Ising model on the rhombohedral lattice of chains, with J₁, J₂, J₃, J₅, J₆ and J₇

The infinite rhombohedral lattice of chains consists of the integer points (x, y, z) with x − y ≡ z mod 3, with metric R² = 10x² + 10xy + 10y² + z². Each site has a spin σ = ±1, and H = Σ J σᵢσⱼ, counting each pair once, with couplings labelled by symmetry class.

class | R² | example | pairs per site
1 | 9 | (0,0,0) to (0,0,3) | 1
2 | 11 | (0,0,0) to (1,0,1) | 3
3 | 14 | (0,0,0) to (0,1,2) | 3
5 | 30 | (0,0,0) to (1,1,0) | 3
6 | 35 | (0,0,0) to (0,1,5) | 3
7 | 36 | (0,0,0) to (0,0,6) | 1

Bound the ground-state energy per site, E₀, for (J₁, J₂, J₃, J₅, J₆, J₇) = (2, 1, 2, −2, 2, 1), (6, −2, 1, 4, 2, 4), (8, 3, 8, 2, −4, 2) and (12, −4, 11, 9, 6, 8).

With spatial averages C = ⟨σᵢσⱼ⟩, the energy per site is E = J₁C₁ + 3J₂C₂ + 3J₃C₃ + 3J₅C₅ + 3J₆C₆ + J₇C₇. An inequality that holds in every state of a small cluster can be averaged over all the cluster's symmetry images. That makes it a linear constraint on these moments in any configuration, periodic or not. Below, a, b, c, … are the values on a cluster's sites, in order, and brackets give the classes of their pairs. Each step adds a constraint that the last optimum violates, and minimizes E again. The steps were picked from a wider search, with the final certificate known.

For (2, 1, 2, −2, 2, 1), E = 2C₁ + 3C₂ + 6C₃ − 6C₅ + 6C₆ + C₇. Term by term, E ≥ −24 at the moments (C₁, C₂, C₃, C₅, C₆, C₇) = (−1, −1, −1, 1, −1, −1).
On the triangle a (1,0,−2), b (0,0,0), c (0,0,3) [bc in class 1; ab in 3; ac in 6], ⟨(a+b+c)²⟩ = 3 + 2C₁ + 2C₃ + 2C₆ ≥ 1, as the sum is odd, so L₁ = 1 + C₁ + C₃ + C₆ ≥ 0. It was −2 at the last optimum; now linear programming gives E ≥ −20 at (1, −1, −1, 1, −1, −1).
On the triangle a (0,0,0), b (1,0,1), c (0,1,2) [ab, bc in 2; ac in 3], (a+b+c)² ≥ 1 gives L₂ = 1 + 2C₂ + C₃ ≥ 0. It was −2; now E ≥ −17 at (1, 0, −1, 1, −1, −1).
On (0,0,0), (1,0,1), (0,0,3) [ac in 1; ab in 2; bc in 3], (b+c−a)² ≥ 1 gives L₃ = 1 − C₁ − C₂ + C₃ ≥ 0. It was −1; now E ≥ −16 at (3/5, −1/5, −3/5, 1, −1, −1).
On (0,0,0), (1,0,1), (0,0,6) [ab in 2; bc in 6; ac in 7], (a+b+c)² ≥ 1 gives L₄ = 1 + C₂ + C₆ + C₇ ≥ 0. It was −6/5; now E ≥ −74/5 at (3/5, −1/5, −3/5, 1, −1, 1/5).
The certificate is E + 74/5 = (16/5)L₁ + (8/5)L₂ + (6/5)L₃ + L₄ + 6(1 − C₅) + (9/5)(1 + C₆), in which no term is negative. From above, a search of periodic cells suggests σ = −1 only where z ≡ 0, 1, 3, 4, 7 mod 10 (10-site cell). Per cell 2 of 10, 18 of 30, 24 of 30, 0 of 30, 30 of 30 and 4 of 10 pairs are antiparallel, which matches the optimum, so E₀ = −74/5.
Relative to the ordering energy (a uniformly random configuration’s energy minus this one’s), 74/5, the gap went 62%, 35%, 15%, 8.1%, 0, and dropping one constraint reopens it to 35% (L₁), 22% (L₂), 8.1% (L₃) or 8.1% (L₄). For general couplings the multipliers are (3J₁ − 3J₂ + 6J₃ + J₇)/5 on L₁, (6J₂ + 3J₃ − J₁ − 2J₇)/5 on L₂, (6J₃ + J₇ − 2J₁ − 3J₂)/5 on L₃, J₇ on L₄, −3J₅ on (1 − C₅) and (3J₂ + 15J₆ − 3J₁ − 6J₃ − 6J₇)/5 on (1 + C₆). Varying J₆ alone, the proof holds for J₆ ≥ 7/5. Below 7/5 the structure is beaten by σ = −1 only where z ≡ 0, 1 mod 4 (4-site cell), with moments (0, 0, −1, 1, 0, −1).

For (6, −2, 1, 4, 2, 4), E = 6C₁ − 6C₂ + 3C₃ + 12C₅ + 6C₆ + 4C₇. With L₁ to L₄, E ≥ −31 at (−1, 1, 1, −1, −1, −1).
On (2,−1,0), (0,0,0), (1,1,0) [all pairs in class 5], (a+b+c)² ≥ 1 gives L₅ = 1 + 3C₅ ≥ 0. It was −2; now E ≥ −23 at (−1, 1, 1, −1/3, −1, −1).
On (0,0,−3), (0,0,0), (0,0,3) [ab, bc in 1; ac in 7], (a+b+c)² ≥ 1 gives L₆ = 1 + 2C₁ + C₇ ≥ 0. It was −2; now E ≥ −20 at (0, 1, 0, −1/3, −1, −1).
On (0,0,0), (1,1,0), (1,0,1) [ac, bc in 2; ab in 5], (a+b−c)² ≥ 1 gives L₇ = 1 − 2C₂ + C₅ ≥ 0. It was −4/3; now E ≥ −43/3 at (−1/3, 1/3, 1/3, −1/3, −1, −1/3).
On (0,0,0), (1,1,0), (0,1,5) [ab in 5; ac, bc in 6], (a+b+c)² ≥ 1 gives L₈ = 1 + C₅ + 2C₆ ≥ 0. It was −4/3; now E ≥ −14 at (0, 1/3, −2/3, −1/3, −1/3, −1).
On (0,0,0), (1,1,0), (0,1,2) [ac, bc in 3; ab in 5], (a+b+c)² ≥ 1 gives L₉ = 1 + 2C₃ + C₅ ≥ 0. It was −2/3; now E ≥ −13 at (0, 1/3, −1/3, −1/3, −1/3, −1).
On a (1,0,−2), b (2,−1,0), c (0,0,0), d (1,1,0), e (1,0,1) [ae in 1; be, ce, de in 2; ab, ac, ad in 3; bc, bd, cd in 5], ⟨(a+b+c+d−e)²⟩ = 5 − 2C₁ − 6C₂ + 6C₃ + 6C₅ ≥ 1, so L₁₀ = 2 − C₁ − 3C₂ + 3C₃ + 3C₅ ≥ 0. It was −1; now E ≥ −12 at (0, 1/3, 0, −1/3, −1/3, −1).
The certificate is E + 12 = (3/2)L₅ + (7/2)L₆ + (3/2)L₇ + 3L₈ + L₁₀ + (1/2)(1 + C₇). Take σ = −1 only where 2x − y − 2z ≡ 0, 1, 2, 3 mod 8 (8-site cell). Per cell 4 of 8, 8 of 24, 12 of 24, 16 of 24, 16 of 24 and 8 of 8 pairs are antiparallel, which matches the optimum, so E₀ = −12.
Relative to the ordering energy, 12, the gap went 158%, 92%, 67%, 19%, 17%, 8.3%, 0, and dropping one constraint reopens it to 25% (L₅), 42% (L₆), 17% (L₇), 19% (L₈) or 8.3% (L₁₀). As C₁ = (1/2)L₆ − (1/2)(1 + C₇), any configuration within ε of E₀ has −ε ≤ C₁ ≤ (1/7)ε.

For (8, 3, 8, 2, −4, 2), E = 8C₁ + 9C₂ + 24C₃ + 6C₅ − 12C₆ + 2C₇. With L₁ to L₁₀, E ≥ −36 at (−1, 0, −1, 1, 1, 1).
On the sites of L₃, (a+b+c)² ≥ 1 gives L₁₁ = 1 + C₁ + C₂ + C₃ ≥ 0. It was −1; now E ≥ −32 at (0, 0, −1, 1, 1, −1).
On the sites of L₁, (a+b−c)² ≥ 1 gives L₁₂ = 1 − C₁ + C₃ − C₆ ≥ 0. It was −1; now E ≥ −85/3 at (−1/3, −1/3, −1/3, −1/3, 1, −1/3).
On the sites of L₈, (a+b−c)² ≥ 1 gives L₁₃ = 1 + C₅ − 2C₆ ≥ 0. It was −4/3; now E ≥ −27 at (−1, 1, −1, 1, 1, 1).
On the sites of L₂, (a−b+c)² ≥ 1 gives L₁₄ = 1 − 2C₂ + C₃ ≥ 0. It was −2; now E ≥ −179/7 at (−3/7, 1/7, −5/7, 3/7, 5/7, −1/7).
On a (0,0,0), b (1,1,0), c (−1,2,0), d (0,1,2), e (0,1,5) [de in 1; ad, bd, cd in 3; ab, ac, bc in 5; ae, be, ce in 6], ⟨(a+b+c+d−e)²⟩ = 5 − 2C₁ + 6C₃ + 6C₅ − 6C₆ ≥ 1, so L₁₅ = 2 − C₁ + 3C₃ + 3C₅ − 3C₆ ≥ 0. It was −4/7; now E ≥ −49/2 at (−1/2, 1/6, −2/3, 2/3, 5/6, 0).
The certificate is E + 49/2 = 2L₆ + (23/2)L₁₁ + (45/8)L₁₂ + (3/8)L₁₃ + (5/4)L₁₄ + (15/8)L₁₅. Take σ = −1 only where 2x + y + 3z ≡ 0, 1, 3, 6 mod 8 (8-site cell). Per cell 6 of 8, 10 of 24, 20 of 24, 4 of 24, 2 of 24 and 4 of 8 pairs are antiparallel, which matches the optimum, so E₀ = −49/2.
Relative to the ordering energy, 49/2, the gap went 47%, 31%, 16%, 10%, 4.4%, 0, and dropping one constraint reopens it to 8.2% (L₆), 47% (L₁₁), 14% (L₁₂), 0.41% (L₁₃), 10% (L₁₄) or 4.4% (L₁₅). The simpler choice of σ = −1 only where 2x + y + 4z ≡ 0, 3, 6 mod 18 (6-site cell) has moments (−1/3, 1/9, −7/9, 5/9, 5/9, −1/3), so the certificate's nonzero term is L₁₃ = 4/9, and it lies (3/8)·(4/9) = 1/6 above the lower bound.

For (12, −4, 11, 9, 6, 8), E = 12C₁ − 12C₂ + 33C₃ + 27C₅ + 18C₆ + 8C₇. With L₁ to L₁₅, E ≥ −244/7 at (−1/7, 1/7, −3/7, −1/7, −3/7, −5/7).
On the sites of L₁₅, ⟨(a+b+c+d+e)²⟩ = 5 + 2C₁ + 6C₃ + 6C₅ + 6C₆ ≥ 1, so L₁₆ = 2 + C₁ + 3C₃ + 3C₅ + 3C₆ ≥ 0. It was −8/7; now E ≥ −30 at (0, 2/9, −5/9, 1/9, −2/9, −1).
On a (0,1,−1), b (0,0,0), c (1,1,0), d (1,0,1), e (0,1,2) [ae in 1; ab, ac, bd, cd, de in 2; ad, be, ce in 3; bc in 5], ⟨(b+c+e−a−d)²⟩ = 5 − 2C₁ − 10C₂ + 6C₃ + 2C₅ ≥ 1, so L₁₇ = 2 − C₁ − 5C₂ + 3C₃ + C₅ ≥ 0. It was −2/3; now E ≥ −29 at (0, 1/9, −4/9, −1/9, −1/9, −1).
On a (1,0,−2), b (2,−1,0), c (0,0,0), d (1,1,0), e (1,0,1), f (1,−1,2), g (2,0,2), k (0,1,2), l (1,0,4), add these lines, whose means follow the arrows:
  −(ae + el) → −2C₁
  −(be + ce + de + ef + eg + ek) → −6C₂
  ab + ac + ad + bf + bg + cf + ck + dg + dk + fl + gl + kl → 12C₃
  bc + bd + cd + fg + fk + gk → 6C₅
Over 2⁹ states the least sum is −6, so L₁₈ = 3 − C₁ − 3C₂ + 6C₃ + 3C₅ ≥ 0. It was −1/3; now E ≥ −57/2 at (0, 1/6, −1/3, −1/6, −1/6, −1).
The certificate is E + 57/2 = (19/4)L₆ + (5/4)L₁₀ + 6L₁₆ + (3/4)L₁₇ + (3/2)L₁₈ + (13/4)(1 + C₇). Take σ = −1 only at (0,0,0), (3,0,0), (0,−1,1), (4,0,1), (2,1,1), (1,3,1), (1,2,2), (1,1,3), with periods (2,0,2), (0,−2,5), (−2,2,5) (16-site cell). Per cell 8 of 16, 20 of 48, 32 of 48, 28 of 48, 28 of 48 and 16 of 16 pairs are antiparallel, which matches the optimum, so E₀ = −57/2.
Relative to the ordering energy, 57/2, the gap went 22%, 5.3%, 1.8%, 0, and dropping one constraint reopens it to 33% (L₆), 1.3% (L₁₀), 19% (L₁₆), 1.8% (L₁₇) or 1.8% (L₁₈). For general couplings the multipliers are (2J₁ − J₂ + J₅ − 3J₆)/4 on L₆, (7J₅ − J₂ − 4J₃ − 3J₆)/4 on L₁₀, J₆ on L₁₆, (3J₆ − 3J₂ − 3J₅)/4 on L₁₇, (J₂ + 2J₃ − J₅ − J₆)/2 on L₁₈ and (J₂ + 3J₆ + 4J₇ − 2J₁ − J₅)/4 on (1 + C₇). Varying J₃ alone, the proof holds for 19/2 ≤ J₃ ≤ 49/4. Below 19/2 the structure is beaten by σ = −1 only where 2x − y − 2z ≡ 0, 1, 2, 3 mod 8 (8-site cell), with moments (0, 1/3, 0, −1/3, −1/3, −1).

The searches whose results were kept took 0.8 s.